Bounds on ground-state correlations in the spinless t–V model on a chain with 9-rings and five sites per cell at n = 3/5

Spinless fermions move on an infinite one-dimensional lattice with sites A, B, C, D and E in each cell. Each cell's bonds, with the far end's cell offset in brackets, are of four types:
  α: A–B
  β: A–C, B–D
  γ: C–E, E–D(1)
  δ: D–C(1)
Coordination numbers are 2 for A, B and E, and 3 for C and D.

  H = Σ_bonds [−t T_ij + V n_i n_j],

with T_ij = c†_i c_j + h.c. and n_i = c†_i c_i. Here t = 1 and V = 0.5. There are n = 3/5 fermions per site, or 3 per cell, and e is the ground-state energy per site. What can be proved about ⟨n(B0) n(D0)⟩ and ⟨T(C0,E0)⟩ and about other local means, in any ground state averaged over the translations and point symmetries of H? Sites are named by position, so B1 is site B of cell 1.

Bounds and proved ranges are rounded outwards (lower ends down, upper ends up), and a tiny safety margin can shift even round values. Percentages and ratios come from the printed numbers.

The state's expectation values (moments) have the given density, and obey four more kinds of constraint. Minimizing and maximizing a mean over all symmetric moments that do so is a semidefinite program, whose dual certifies the range.

Positivity: ⟨O†O⟩ ≥ 0 for every O on one bond, and for all linear combinations of the following. Operators are taken from windows: those of radius 0 to 3, counted in bonds, around the sites D0 C1 hold 2, 6, 10 and 16 sites. The largest supplies c_i. That of radius 2 supplies n_i; c†_i c_j; c_i c_j; ñ_i c_j; c†_i c_j c_k. Here a pair i, j is a bond; a triple i, j, k is any three connected sites; ñ_i = n_i − ½. Adjoints are included. Positivity is also imposed for all O on the sites D0 A1 B1 C1 E1 and A0 B0 C0 E0 D1. These involve 762 moments and give e ≥ −0.50954.

Energy: a ground state lies below every trial state. Uncorrelated sites, filled at random, have energy 0.216. A Hartree–Fock state with about equal densities on equivalent sites gives e ≤ −0.49627. Matrix-product states of bond dimension 16, 40 and 100 give e ≤ −0.49800, −0.49886 and −0.49888. So the moments' energy is held below −0.49888.

Stationarity: ⟨[H, O]⟩ = 0 for every number-conserving O. A search among O of low degree gave 21 independent equations with no new moments, raising the bound to −0.50870. Examples follow.
O = c†_i c_j − h.c., with i = E1, j = C1, gives after merging equivalent terms
  −2⟨n(C1)⟩ + 2⟨n(E1)⟩ + ⟨T(A1,E1)⟩ − ⟨T(C1,D2)⟩ + ⟨T(D0,E1)⟩ − 0.5⟨n(A1) T(C1,E1)⟩ + 0.5⟨n(C1) T(E1,D2)⟩ − 0.5⟨n(D0) T(C1,E1)⟩ = 0.
From the best trial state's unrounded means these terms are about −1.04732, 1.42144, −0.19475, 0.10121, −0.09306, −0.19384, 0.15501 and −0.14868, with sum 0.00001. Without stationarity, the moments found at the lowest and highest ⟨n(B0) n(D0)⟩ make it 0.28 and −0.30.
O = c†_i c_j − h.c., with i = C1, j = A1, gives after merging equivalent terms
  −2⟨n(A1)⟩ + 2⟨n(C1)⟩ − ⟨T(A1,E1)⟩ + ⟨T(B1,C1)⟩ − ⟨T(D0,A1)⟩ − 0.5⟨n(B1) T(A1,C1)⟩ + 0.5⟨n(E1) T(A1,C1)⟩ + 0.5⟨n(D0) T(A1,C1)⟩ = 0.
From the best trial state's unrounded means these terms are about −1.242, 1.047, 0.195, −0.172, −0.008, −0.215, 0.239 and 0.156, which cancel to three decimals.

Stability: the state is a ground state of H − μN for some chemical potential μ, so ⟨O†[H − μN, O]⟩ ≥ 0. This is imposed for linear combinations of one-site operators from the window of radius 2. Since μ is unknown, they have to conserve N. For Hermitian O it is the sum rule ⟨[O, [H, O]]⟩ ≥ 0:
  O = n(B0) gives ⟨T(A0,B0)⟩ + ⟨T(B0,D0)⟩ ≥ 0.

The table has the proved ranges as constraints are added, and then as some are weakened again.
constraints | ⟨n(B0) n(D0)⟩ | ⟨T(C0,E0)⟩ | seconds
single bonds and energy | 0.000 to 0.618 | −0.416 to 1.000 | <0.1
positivity and energy | 0.158 to 0.298 | 0.418 to 0.624 | 2
+ stationarity | 0.193 to 0.273 | 0.475 to 0.580 | 2
+ stability | 0.193 to 0.273 | 0.475 to 0.580 | 2
no energy ceiling | 0.055 to 0.649 | −0.001 to 0.652 | 1
no energy ceiling and no stability | 0.055 to 0.651 | −0.640 to 0.652 | 2
For ⟨n(B0) n(D0)⟩, stationarity narrows the range by 43%. With no ceiling it is 7.4 times as wide. For ⟨T(C0,E0)⟩, stationarity narrows the range by 49%. With no ceiling it is 6.2 times as wide, and there stability cuts 49% of the range.

With all constraints, the proved ranges are these, beside uncertified values.
mean | bonds apart | proved range | best trial state | mean field
⟨n(A0)⟩ | 0 | 0.585 to 0.656 | 0.621 | 0.621
⟨n(D0)⟩ | 0 | 0.495 to 0.565 | 0.524 | 0.523
⟨n(E0)⟩ | 0 | 0.644 to 0.757 | 0.711 | 0.712
⟨T(C0,E0)⟩ | 1 | 0.475 to 0.580 | 0.524 | 0.526
⟨T(B0,D0)⟩ | 1 | 0.489 to 0.664 | 0.597 | 0.601
⟨T(D0,C1)⟩ | 1 | 0.346 to 0.529 | 0.439 | 0.441
⟨T(A0,B0)⟩ | 1 | 0.472 to 0.717 | 0.587 | 0.587
⟨T(D0,E1)⟩ | 2 | −0.201 to 0.015 | −0.093 | −0.093
⟨T(C0,D1)⟩ | 2 | −0.213 to −0.021 | −0.101 | −0.102
⟨T(A0,E0)⟩ | 2 | −0.273 to −0.086 | −0.195 | −0.197
⟨n(B0) n(D0)⟩ | 1 | 0.193 to 0.273 | 0.227 | 0.235
⟨n(A0) n(B0)⟩ | 1 | 0.204 to 0.365 | 0.291 | 0.300
⟨n(D0) n(C1)⟩ | 1 | 0.173 to 0.273 | 0.215 | 0.225
⟨n(C0) n(E0)⟩ | 1 | 0.240 to 0.337 | 0.295 | 0.303
⟨n(A0) n(E0)⟩ | 2 | 0.381 to 0.478 | 0.437 | 0.433
⟨n(A0) n(D0)⟩ | 2 | 0.291 to 0.365 | 0.325 | 0.317

The ranges prove, for instance, ⟨n(A0)⟩ > ⟨n(D0)⟩, ⟨n(E0)⟩ > ⟨n(D0)⟩ and ⟨n(A0) n(E0)⟩ > ⟨n(A0) n(D0)⟩. They exclude none of the mean-field values. The energy itself is known to 1.4% of the 0.71488 gained over the uncorrelated sites: −0.50870 ≤ e ≤ −0.49888.